A Delsarte–Yudin test of the axes through the 2-element subsets of 16 objects as a ground state of 1/r⁶ on ℝP¹⁴

N = 120 undirected axes in ℝ¹⁵ act as classical particles. Two at an angle θ have the distance r = sin θ. The energy E sums 1/r⁶ over all 7140 pairs, and E₀ is its minimum. The candidate is the axes through the vectors in ℝ¹⁶ with 2 entries 14 and 14 entries −2, normalized, in the hyperplane of zero sum.

Bounds are rounded outwards (lower ones down, upper ones up). Unlike other decimals, differences from a bound (also as percentages) use its printed value.

Each has squared length 448. Moving j of the positive entries, in C(2, j) C(14, j) ways, lowers the dot product by 256j, so the inner product of the unit vectors is 1 − (4/7)j. For axes these inner products are squared.

With t = cos²θ, a pair has f(t) = 1/(1 − t)³. The zonal polynomials of ℝP¹⁴ are P₁ = (15t − 1)/14, P₂ = (323t² − 102t + 3)/224, P₃ = (3059t³ − 1995t² + 285t − 5)/1344, … Decimals are calculated from unrounded values, and then rounded.
t | partners n | f | P₁ | P₂ | P₃
1/49 | 91 | 117649/110592 | −17/343 | 79/16807 | 1/117649
9/49 | 28 | 117649/64000 | 43/343 | −363/16807 | −263/352947
So E/N = ½ Σ n f = 74.139. The candidate's structure factors S_k = 1 + Σ n P_k are S₁ = 0, S₂ = 1976/2401, S₃ = 49408/50421, so it's a 1-design. Any configuration's S_k are sums of squares, and for h = Σ c_k P_k,
2E/N = 120c₀ − h(1) + Σ n (f − h) + Σ_(k≥1) c_k S_k.
A bound needs h ≤ f and c₁, c₂, … ≥ 0.

Interpolating f at its own 1/49, 1/49, 9/49, 9/49 gives Newton coefficients 117649/110592, 3.2579, 9.0994, 19.751, and h = 1.3185 + 6.2941 P₁ + 12.169 P₂ + 8.6779 P₃. It proves E₀/N ≥ 64.88, and misses the candidate by (c₂S₂ + c₃S₃)/2 ≈ 9.26.

With S₁ = 0 the 119 partners have the mean t = 1/17, so Jensen's inequality suggests a tangent there. At t = 1/17, f = 4913/4096 and f′ = 250563/65536, so the tangent is h = 201433/163840 + (584647/163840) P₁. The slack f − h = (289/65536)(t − 1/17)²(1667 − 2278t + 867t²)/(1 − t)³ is nonnegative on [0, 1). Hence E₀/N ≥ (120c₀ − h(1))/2 = (120 × 201433/163840 − 4913/1024)/2, and
71.36 ≤ E₀/N ≤ 74.14.

These bounds differ by 2.78, which is 49% of the 5.63 saved over random positions. Of the slack, 18.4% comes from t = 1/49 and 81.6% from t = 9/49. The candidate is not a ground state: numerical descent reaches a verified E/N ≤ 71.92, which is below the candidate's E/N by 2.22, or 80% of the gap. So 71.36 ≤ E₀/N ≤ 71.92.